A quantum dot of 15 unit cubes in three layers

Layer 1:
· · ·
A B ·
C D ·

Layer 2:
E · ·
F G H
I J ·

Layer 3:
K L ·
M N O
· · ·

Layers are stacked along z, with x to the right and y up the page. Bound the lowest eigenvalue λ of the continuum −∇² in the union of A to O, with ψ = 0 on its surface. Is the seven-point finite-difference eigenvalue a bound here?

Bounds are rounded outwards (lower ones down, upper ones up). Gaps come from the printed bounds.

Enlarging the dot lowers λ, so the enclosing 3×3×3 box gives λ ≥ π²(1/9 + 1/9 + 1/9) ≥ 3.289. The ball of the same volume 15, with a radius just under 1.5300, lies lower too (Faber–Krahn), so λ ≥ π²/1.5300² ≥ 4.216. Along a wall-to-wall chord of length ℓ, the kinetic energy is at least π²/ℓ² per unit probability. Summed over the axis-parallel chords through a point, 1/ℓ² is 1/9 + 1/9 + 1/9 = 1/3 in F; 1/9 + 1/9 + 1/4 = 17/36 in G, M and N; 1/9 + 1/4 + 1/4 = 11/18 in A, B and I; 1/4 + 1/4 + 1/4 = 3/4 in C, D, J and K; 1/9 + 1/4 + 1 = 49/36 in E, H and O; 1/4 + 1/4 + 1 = 3/2 in L. So λ ≥ π²/3 ≥ 3.289.

A plane section, which costs at least its own lowest level (certified separately), can replace two of the chords. Each cube then pays for its section and for the chord normal to it.

normal | sections and their lower bounds | a cheapest cube | λ ≥
x | ACEFIKM 3.68; BDGJLN 4.66; HO 12.33 | F: 3.68 + π²/9 | 4.77
y | ABFGHMNO 2.72; CDIJ 4.93; EKL 9.58 | F: 2.72 + π²/9 | 3.81
z | EFGHIJ 4.47; KLMNO 4.69; ABCD 4.93 | F: 4.47 + π²/9 | 5.56

The inscribed 2×2×2 box ABCDFGIJ gives λ ≤ 3π²/4 ≤ 7.403. A better trial state mixes the normalized ground states of three boxes, each extended by zero: u₁ on ABCDFGIJ (2×2×2, level 7.403), u₂ on FGHMNO (3×1×2, level 13.44) and u₃ on EFKM (1×2×2, level 14.81). Where they overlap, (∫uᵢuⱼ, ∫∇uᵢ·∇uⱼ) is (0.154, 0.170) for u₁u₂; (0.0608, −0.150) for u₁u₃; (0.214, 1.30) for u₂u₃. These are rounded to the safe side, and ψ = 20u₁ + 3u₂ + 2u₃ has ∫ψ² ≥ 438.912 and ∫|∇ψ|² ≤ 3165.4, so λ ≤ 7.212.

Hersch's method gives each shared face its own number p, and adds p∫ψ² over that face to the energy on one side and −p∫ψ² on the other, which changes nothing in total. Each cube then separates into intervals with these Robin coefficients at their ends (∞ at walls), and λ is at least the lowest cube's level. The table gives each interval's two coefficients and its ground state, with rounded constants and coordinates measured within the cube, and adds up the exact levels, each rounded down.

cube | x ends: ground state | y | z | level ≥
A | (∞, 0): sin(πx/2) | (0.2, ∞): sin(1.69(1−y)) | (∞, −0.6): sin(1.05z) | 2.46 + 2.85 + 1.10 = 6.41
B | (0, ∞): cos(πx/2) | (0, ∞): cos(πy/2) | (∞, −0.5): sin(1.17z) | 2.46 + 2.46 + 1.35 = 6.27
C | (∞, 0): sin(πx/2) | (∞, −0.2): sin(1.43y) | (∞, −0.3): sin(1.35z) | 2.46 + 2.05 + 1.82 = 6.33
D | (0, ∞): cos(πx/2) | (∞, 0): sin(πy/2) | (∞, −0.5): sin(1.17z) | 2.46 + 2.46 + 1.35 = 6.27
E | (∞, ∞): sin(πx) | (−2.4, ∞): sinh(2.36(1−y)) | (∞, −0.2): sin(1.43z) | 9.86 − 5.56 + 2.05 = 6.35
F | (∞, 0.2): sin(1.69x) | (0.6, 2.4): sin(1.43(1−y) + 0.54) | (0.6, 1.1): cos(1.20z − 0.46) | 2.85 + 2.04 + 1.44 = 6.33
G | (−0.2, 2.8): sin(1.03(1−x) + 0.35) | (0.9, ∞): sin(1.99(1−y)) | (0.5, 1): cos(1.14z − 0.41) | 1.05 + 3.97 + 1.29 = 6.31
H | (−2.8, ∞): sinh(2.78(1−x)) | (∞, ∞): sin(πy) | (∞, 1.1): sin(2.06z) | −7.72 + 9.86 + 4.24 = 6.38
I | (∞, −0.1): sin(1.50x) | (∞, −0.6): sin(1.05y) | (0.3, ∞): sin(1.74(1−z)) | 2.26 + 1.10 + 3.03 = 6.39
J | (0.1, ∞): sin(1.63(1−x)) | (∞, −0.9): sin(0.542y) | (0.5, ∞): sin(1.84(1−z)) | 2.66 + 0.29 + 3.37 = 6.32
K | (∞, 0.7): sin(1.92x) | (−1, ∞): (1−y) | (0.2, ∞): sin(1.69(1−z)) | 3.68 + 2.85 = 6.53
L | (−0.7, ∞): sin(0.921(1−x)) | (−2.1, ∞): sinh(2.03(1−y)) | (∞, ∞): sin(πz) | 0.84 − 4.12 + 9.86 = 6.58
M | (∞, 0.1): sin(1.63x) | (∞, 1): sin(2.03y) | (−1.1, ∞): sinh(0.553(1−z)) | 2.66 + 4.11 − 0.31 = 6.46
N | (−0.1, 1.9): sin(0.990(1−x) + 0.48) | (∞, 2.1): sin(2.31y) | (−1, ∞): (1−z) | 0.97 + 5.33 = 6.30
O | (−1.9, ∞): sinh(1.80(1−x)) | (∞, ∞): sin(πy) | (−1.1, ∞): sinh(0.553(1−z)) | −3.24 + 9.86 − 0.31 = 6.31

Hence λ ≥ 6.27, set by B and D, which beats the planes' 5.56. Subdividing tightens this. Each row below uses the optimal p on its grid for the lower bound, and Rayleigh–Ritz with piecewise triquadratic functions for the upper one. Graded parts grow as 1:3:5 from both ends.

parts per side | numbers p | functions | lower | upper | gap/upper | time
1 | 23 | 49 | 6.35 | 7.01 | 9.4% | 8 ms
2 equal | 272 | 643 | 6.60 | 6.92 | 4.6% | 40 ms
4 equal | 2528 | 6343 | 6.74 | 6.89 | 2.2% | 0.5 s
4 graded | 2528 | 6343 | 6.779 | 6.879 | 1.5% | 0.6 s
6 graded | 8928 | 22859 | 6.823 | 6.874 | 0.74% | 6.9 s

On a box, the seven-point Laplacian always underestimates λ. On this region it gives, in floating point:

spacing | inner points | eigenvalue | verdict
1/2 | 49 | 6.827 | inside the enclosure
1/3 | 233 | 6.922 | too high
1/4 | 643 | 6.934 | too high
1/6 | 2501 | 6.925 | too high
1/8 | 6343 | 6.914 | too high

So it is not a lower bound here.